Certified bond orders and spin densities of a seven-site cluster with 10 bonds in the Hubbard model

The seven sites have one orbital each, and the 10 bonds are 1–2–3–4–5–6, 1–7, 2–4, 3–6, 3–7 and 4–7. The Hamiltonian is H = −t Σ hᵢⱼ + U Σ nᵢ↑nᵢ↓, where hᵢⱼ = Σσ (c†ᵢσ cⱼσ + h.c.) hops along a bond. Here t = 1 and U = 4, so energies are in units of t.

Consider the lowest state of this finite lattice model with five electrons and total spin S = Sᶻ = 1/2, or the equal mixture if there are several. We bound its expectation values of 12 local operators X, such as h₅₆, Sᶻ₂, n₁↑n₁↓ and S₅·S₆. A bond's order is ⟨hᵢⱼ⟩/2.

Bounds are rounded outwards (lower ones down, upper ones up, after a tiny safety margin that can shift even round values). Ratios and percentages come from the printed numbers.

The one-electron levels are −3.103, −1.146, 0 (three times), 2 and 2.249, so five free electrons leave an open shell, with one in the three orbitals at 0. A Lanczos vector of spin 1/2 over 735 determinants shows that the lowest doublet has ⟨H⟩ ≤ −6.3632, against −5.7462 for the best determinant found, a correlation energy of 0.6170. So that doublet's ⟨X⟩ lies between the least and greatest values over all moments that obey its ceiling on ⟨H⟩, make ⟨A†B⟩ a positive semidefinite matrix, and have ⟨A†Z⟩ = 0 for Z = Σnᵢ − 5 and the total Sᶻ − 1/2 and S⁺. They are also invariant under the four permutations of the sites that preserve H. A and B run over 1, cᵢσ, nᵢ, nᵢ↑nᵢ↓, cᵢ↑cᵢ↓ and the spins Sᵢ and the families below, together with adjoints, spin-rotated images and i ↔ j.

level | added | moments | ⟨H⟩ ≥ | room under the ceiling | room/correlation energy | seconds for all X
1 | nᵢ↓cᵢ↑ on the 7 sites | 187 | −7.1937 | 0.8305 | 135% | 2.1
2 | Sᶻᵢcⱼ↑ + S⁻ᵢcⱼ↓ on the 10 bonds; Sᶻᵢcₖ↑ + S⁻ᵢcₖ↓ on the 9 pairs i, k two bonds apart | 789 | −6.5708 | 0.2076 | 34% | 25
3 | c†ⱼ↓cᵢ↑cᵢ↓ on the 10 bonds; nᵢcⱼ↑ on the 10 bonds; c†ᵢσ cⱼσ′ and cᵢσ cⱼσ′ on the 10 bonds | 1864 | −6.5168 | 0.1536 | 25% | 150
4 | stationarity conditions, ⟨[H, A†B]⟩ = 0, true of any eigenstate, for A and B of the form cᵢ↑ or nᵢ↓cᵢ↑ | 1864 | −6.5061 | 0.1429 | 23% | 130

Each end of each interval on ⟨X⟩ has its own verified certificate.

X | level 1 | level 2 | level 3 | level 4 | symmetry-averaged trial state
h₁₂ | [0.06, 1.30] | [0.40, 1.07] | [0.455, 1.023] | [0.574, 0.924] | 0.768
h₂₃ | [0.25, 0.98] | [0.48, 0.87] | [0.517, 0.847] | [0.589, 0.785] | 0.675
h₃₄ | [−0.32, 1.63] | [0.29, 1.37] | [0.401, 1.310] | [0.520, 1.178] | 1.054
h₃₆ | [−0.09, 1.44] | [0.27, 1.13] | [0.310, 1.048] | [0.377, 0.993] | 0.599
h₅₆ | [−0.41, 1.83] | [0.27, 1.59] | [0.394, 1.515] | [0.491, 1.304] | 1.154
h₅₆ − h₃₆ | [−1.54, 1.67] | [−0.72, 1.23] | [−0.538, 1.129] | [−0.446, 0.902] | 0.555
Sᶻ₁ | [−0.25, 0.50] | [−0.23, 0.45] | [−0.194, 0.418] | [−0.179, 0.386] | −0.057
Sᶻ₂ | [−0.23, 0.34] | [−0.09, 0.32] | [−0.068, 0.300] | [−0.060, 0.292] | 0.284
n₁↑n₁↓ | [−0.01, 0.28] | [−0.001, 0.142] | [0.000, 0.123] | [0.014, 0.077] | 0.031
n₂↑n₂↓ | [−0.001, 0.158] | [0.002, 0.112] | [0.005, 0.103] | [0.018, 0.076] | 0.070
S₃·S₆ | [−0.63, 0.63] | [−0.29, 0.09] | [−0.231, 0.062] | [−0.219, 0.053] | −0.024
S₅·S₆ | [−0.73, 0.73] | [−0.64, 0.13] | [−0.596, 0.082] | [−0.556, 0.061] | −0.255

No level proves that ⟨h₅₆⟩ > ⟨h₃₆⟩ or that the spin density on site 1 is negative, as in the trial state. Subtracting level 4's intervals of h₅₆ and h₃₆ would give [−0.502, 0.927], 1.06 times as wide as bounding the difference itself. Stationarity narrows the intervals by 4% for Sᶻ₂ up to 49% for n₁↑n₁↓.

A worse trial state raises the ceiling. At level 3 the interval for h₃₆ then grows like this:

ceiling raised by | room | interval | width/√room
0 | 0.1536 | [0.310, 1.048] | 1.9
0.2 | 0.3536 | [0.149, 1.204] | 1.8
0.5 | 0.6536 | [−0.019, 1.329] | 1.7
2 | 2.1536 | [−0.536, 1.712] | 1.5

From the first row to the third, the width goes as the room to the power 0.42.